Ten impenetrable particles of unequal masses

Point particles of masses 2, 2, 3, 2, 4, 2, 2, 3, 2 and 3 keep that order in a hard box of length 1. H = −Σ(1/mᵢ)∂ᵢ², and ψ vanishes at every contact, so this is a billiard in a 10-simplex. Bound its ground energy E, in units of π².

Bounds are rounded outwards (lower ones down, upper ones up). Percentages come from the printed bounds.

Equal masses m are free fermions with E = 385/m, and adding mass lowers E, so 385/4 ≤ E ≤ 385/2.

Let s₀, …, s₁₀ be the gaps. Their product φ is positive, and its local energy Hφ/φ, whose minimum is a lower bound (Barta), is 1/(s₀s₁) + 1/(s₁s₂) + 2/(3s₂s₃) + 1/(s₃s₄) + 1/(2s₄s₅) + 1/(s₅s₆) + 1/(s₆s₇) + 2/(3s₇s₈) + 1/(s₈s₉) + 2/(3s₉s₁₀). Apply AM–GM with the weights (8, 6, 5, 7, 4, 7, 6, 5, 6, 7)/61. The resulting monomial is least at s = (8, 14, 11, 12, 11, 11, 13, 11, 11, 13, 7)/122, so π²E ≥ 8×61³/(7⁷·8⁸·11⁵⁵·12³⁰·13²⁶·14²⁸·15¹⁰·16¹²·21⁷)^(1/61), or E ≥ 99.39.

Dropping the kinetic energy of every (k + 1)-th particle turns it into a wall that may stand anywhere. A block between walls costs e/length², and by Hölder the blocks together cost at least (Σ∛e)³. Unequal blocks are triangles and tetrahedra, certified by finite elements. Their e and all cube roots are rounded down.

k | frozen particles | blocks' masses and e | cost
1 | 1, 3, 5, 7, 9 | (2) 1/2; (2) 1/2; (2) 1/2; (3) 1/3; (3) 1/3 | (0.793 + 0.793 + 0.793 + 0.693 + 0.693)³ ≥ 53.36
1 | 2, 4, 6, 8, 10 | (2) 1/2; (3) 1/3; (4) 1/4; (2) 1/2; (2) 1/2 | (0.793 + 0.693 + 0.629 + 0.793 + 0.793)³ ≥ 50.69
2 | 1, 4, 7, 10 | (2, 3) 2.062; (4, 2) 1.821; (3, 2) 2.062 | (1.272 + 1.221 + 1.272)³ ≥ 53.36
2 | 2, 5, 8 | (2) 1/2; (3, 2) 2.062; (2, 2) 5/2; (2, 3) 2.062 | (0.793 + 1.272 + 1.357 + 1.272)³ ≥ 103.4
2 | 3, 6, 9 | (2, 2) 5/2; (2, 4) 1.821; (2, 3) 2.062; (3) 1/3 | (1.357 + 1.221 + 1.272 + 0.693)³ ≥ 93.76
3 | 1, 5, 9 | (2, 3, 2) 6.265; (2, 2, 3) 6.125; (3) 1/3 | (1.843 + 1.829 + 0.693)³ ≥ 83.16
3 | 2, 6, 10 | (2) 1/2; (3, 2, 4) 4.873; (2, 3, 2) 6.265 | (0.793 + 1.695 + 1.843)³ ≥ 81.23
3 | 3, 7 | (2, 2) 5/2; (2, 4, 2) 5.861; (3, 2, 3) 5.325 | (1.357 + 1.802 + 1.746)³ ≥ 118.0
3 | 4, 8 | (2, 2, 3) 6.125; (4, 2, 2) 5.629; (2, 3) 2.062 | (1.829 + 1.778 + 1.272)³ ≥ 116.1

Each particle moves in k of its k + 1 rows, so E ≥ 53.36 + 50.69 ≥ 104.0, E ≥ (53.36 + 103.4 + 93.76)/2 ≥ 125.2 and E ≥ (83.16 + 81.23 + 118.0 + 116.1)/3 ≥ 132.8. From above, try Πsᵃ, with a power a for each gap.

gap | adjacent Σ1/m | a | Σ(1/m)/(2a − 1) | mean s
s₀ | 1/2 | 5/4 | 1/3 | 3.5/43 = 0.081
s₁ | 1/2 + 1/2 = 1 | 3/2 | 1/2 | 4/43 = 0.093
s₂ | 1/2 + 1/3 = 5/6 | 3/2 | 5/12 | 4/43 = 0.093
s₃ | 1/3 + 1/2 = 5/6 | 3/2 | 5/12 | 4/43 = 0.093
s₄ | 1/2 + 1/4 = 3/4 | 3/2 | 3/8 | 4/43 = 0.093
s₅ | 1/4 + 1/2 = 3/4 | 3/2 | 3/8 | 4/43 = 0.093
s₆ | 1/2 + 1/2 = 1 | 3/2 | 1/2 | 4/43 = 0.093
s₇ | 1/2 + 1/3 = 5/6 | 3/2 | 5/12 | 4/43 = 0.093
s₈ | 1/3 + 1/2 = 5/6 | 3/2 | 5/12 | 4/43 = 0.093
s₉ | 1/2 + 1/3 = 5/6 | 3/2 | 5/12 | 4/43 = 0.093
s₁₀ | 1/3 | 5/4 | 2/9 | 3.5/43 = 0.081

With Σ(2a + 1) = 43 and the fourth column's sum, Dirichlet's integral gives π²E ≤ 42×41×(79/18)/4. A polynomial factor improves on it:

degree | terms | E ≤ | excess over 132.8 | time
0 | 1 | 191.5 | 44% | 8 ms
1 | 11 | 189.5 | 43% | 9 ms
2 | 66 | 176.2 | 33% | 20 ms
3 | 286 | 172.9 | 30% | 0.2 s

So 132.8 ≤ E ≤ 172.9, where the lower bound is that of k = 3. The last trial state has the mean gaps (0.079, 0.099, 0.094, 0.094, 0.091, 0.091, 0.100, 0.095, 0.094, 0.093, 0.070).